Mean-field theory and entanglement in a compass model in a field on a tetrahedron

Each site has a spin ½ with Pauli matrices X, Y, Z, and a string is a product of these. Is the lowest energy of a product of single-site states also a lower bound on the lowest eigenvalue E₀?
  (a) H = −X₁X₂ − Z₁Z₃ − Y₁Y₄ − Y₂Y₃ − Z₂Z₄ − X₃X₄ − 2Y₁ − 2Y₂ − 2Y₃ − 2Y₄
  (b) H = −X₁X₂ − Y₁Y₃ − Z₁Z₄ − Z₂Z₃ − Y₂Y₄ − X₃X₄ − Y₁ − Y₂ − Y₃ − Y₄

Bounds are rounded outwards (lower ones down, upper ones up). Percentages come from the rounded numbers as printed.

(a) Such a product, with Bloch vectors (xᵢ, yᵢ, zᵢ), has the energy E = −x₁x₂ − z₁z₃ − y₁y₄ − y₂y₃ − z₂z₄ − x₃x₄ − 2y₁ − 2y₂ − 2y₃ − 2y₄. Each vector has length at most 1, so with one Lagrange multiplier for each site,
  L = 3(x₁² + y₁² + z₁²) + 3(x₂² + y₂² + z₂²) + 3(x₃² + y₃² + z₃²) + 3(x₄² + y₄² + z₄²) ≤ 12,
and completing the squares gives
  2E + L + 8 = (1/3)(3x₁ − x₂)² + (8/3)x₂² + (1/3)(3x₃ − x₄)² + (8/3)x₄² + (1/3)(3z₁ − z₃)² + (8/3)z₃² + (1/3)(3z₂ − z₄)² + (8/3)z₄² + (1/3)(3y₁ − y₄ − 2)² + (8/3)(y₄ − 1)² + (1/3)(3y₂ − y₃ − 2)² + (8/3)(y₃ − 1)².
So every product of single-site states, and every mixture of them, has E ≥ −(12 + 8)/2 = −10.

Now allow entanglement, and take these blocks side by side (unnormalized, with Z = 1 on ↑):
  6|↑↑⟩ + 5i|↑↓⟩ + 5i|↓↑⟩ − 6|↓↓⟩ on sites 1 and 3, with ⟨X₁⟩ = ⟨X₃⟩ = 0, ⟨Y₁⟩ = ⟨Y₃⟩ = 60/61, ⟨Z₁Z₃⟩ = 11/61
  6|↑↑⟩ + 5i|↑↓⟩ + 5i|↓↑⟩ − 6|↓↓⟩ on sites 2 and 4, with ⟨X₂⟩ = ⟨X₄⟩ = 0, ⟨Y₂⟩ = ⟨Y₄⟩ = 60/61, ⟨Z₂Z₄⟩ = 11/61
A term's mean is the product of its parts' means in the blocks. This gives ⟨H⟩ = −11/61 − (60/61)·(60/61) − (60/61)·(60/61) − 11/61 − 2·(60/61) − 2·(60/61) − 2·(60/61) − 2·(60/61) ≤ −10.1644. That is 1.6% deeper than the bound on products. So mean-field theory gives no lower bound, and every ground state is entangled.

On any set of mutually anticommuting strings P, Σ⟨P⟩² ≤ 1, because the operator Σ⟨P⟩P has the mean Σ⟨P⟩² and squares to that same number. These inequalities can be added with weights. The weighted sets
  2 × {X₁X₂, Z₁Z₃, Y₁}
  1 × {Z₁Z₃, Y₂Y₃, X₃X₄}
  2 × {Z₁Z₃, X₃X₄, Y₃}
  2 × {X₁X₂, Z₂Z₄, Y₂}
  2 × {Z₂Z₄, X₃X₄, Y₄}
  1 × {X₁X₂, Y₁Y₄, Z₂Z₄}
add up to 5⟨X₁X₂⟩² + 5⟨Z₁Z₃⟩² + ⟨Y₁Y₄⟩² + ⟨Y₂Y₃⟩² + 5⟨Z₂Z₄⟩² + 5⟨X₃X₄⟩² + 2⟨Y₁⟩² + 2⟨Y₂⟩² + 2⟨Y₃⟩² + 2⟨Y₄⟩² ≤ 10. By Cauchy–Schwarz, with each squared coupling divided by its coefficient in that sum,
  ⟨H⟩² ≤ 10·(1/5 + 1/5 + 1 + 1 + 1/5 + 1/5 + 4/2 + 4/2 + 4/2 + 4/2) = 108,
so all states have ⟨H⟩ ≥ −6√3 ≥ −10.3924.

Hence −10.3924 ≤ E₀ ≤ −10.1644, a gap of 2.2% of the trial energy's depth below the spectrum's mean (at 0). Numerically (uncertified) E₀ ≈ −10.3310, so the upper bound has 73% of the slack.

(b) Here E = −x₁x₂ − y₁y₃ − z₁z₄ − z₂z₃ − y₂y₄ − x₃x₄ − y₁ − y₂ − y₃ − y₄. With
  L = 2(x₁² + y₁² + z₁²) + 2(x₂² + y₂² + z₂²) + 2(x₃² + y₃² + z₃²) + 2(x₄² + y₄² + z₄²) ≤ 8,
we have
  2E + L + 4 = (1/2)(2x₁ − x₂)² + (3/2)x₂² + (1/2)(2x₃ − x₄)² + (3/2)x₄² + (1/2)(2z₁ − z₄)² + (3/2)z₄² + (1/2)(2z₂ − z₃)² + (3/2)z₃² + (1/2)(2y₁ − y₃ − 1)² + (3/2)(y₃ − 1)² + (1/2)(2y₂ − y₄ − 1)² + (3/2)(y₄ − 1)².
So every product of single-site states has E ≥ −(8 + 4)/2 = −6.

Now allow entanglement, and start from the state with Y₁ = Y₂ = Y₃ = Y₄ = 1. With c = cos θ and s = sin θ, U = exp(iθG/2) has U†PU = cP + i·sPG if P anticommutes with G. Apply U in turn for
  G = X₃Z₄, c₁ = 24/25, s₁ = 7/25
  G = X₁Z₂, c₂ = 24/25, s₂ = 7/25
  G = Z₁X₄, c₃ = 40/41, s₃ = −9/41
  G = Z₂X₃, c₄ = 40/41, s₄ = −9/41
Only products of the fixed strings have nonzero means in the starting state, so ⟨X₁X₂⟩ = s₂c₃c₄ + s₁s₃s₄ = 7/25, ⟨Y₁Y₃⟩ = ⟨Y₂Y₄⟩ = c₁c₂c₃c₄ = 36864/42025, ⟨Z₁Z₄⟩ = −c₁s₃ = 216/1025, ⟨Z₂Z₃⟩ = −c₁s₄ = 216/1025, ⟨X₃X₄⟩ = s₁ = 7/25, ⟨Y₁⟩ = c₂c₃ = 192/205, ⟨Y₂⟩ = c₂c₄ = 192/205, ⟨Y₃⟩ = c₁c₄ = 192/205, ⟨Y₄⟩ = c₁c₃ = 192/205. This gives ⟨H⟩ = −7/25 − 36864/42025 − 216/1025 − 216/1025 − 36864/42025 − 7/25 − 192/205 − 192/205 − 192/205 − 192/205 ≤ −6.4821. That is 8.0% deeper than the bound on products, so the ground state is entangled.

The weighted sets
  1 × {X₁X₂, Z₂Z₃, Y₂}
  1 × {X₁X₂, Y₁Y₃, Z₂Z₃}
  1 × {Z₂Z₃, X₃X₄, Y₃}
  1 × {X₁X₂, Z₁Z₄, Y₁}
  1 × {Z₁Z₄, X₃X₄, Y₄}
  1 × {Z₁Z₄, Y₂Y₄, X₃X₄}
add up to 3⟨X₁X₂⟩² + ⟨Y₁Y₃⟩² + 3⟨Z₁Z₄⟩² + 3⟨Z₂Z₃⟩² + ⟨Y₂Y₄⟩² + 3⟨X₃X₄⟩² + ⟨Y₁⟩² + ⟨Y₂⟩² + ⟨Y₃⟩² + ⟨Y₄⟩² ≤ 6. By Cauchy–Schwarz,
  ⟨H⟩² ≤ 6·(1/3 + 1 + 1/3 + 1/3 + 1 + 1/3 + 1 + 1 + 1 + 1) = 44,
so all states have ⟨H⟩ ≥ −2√11 ≥ −6.6333.

Hence −6.6333 ≤ E₀ ≤ −6.4821, a gap of 2.3% of the trial energy's depth below the spectrum's mean (at 0). Numerically E₀ ≈ −6.4983, so the lower bound has 89% of the slack.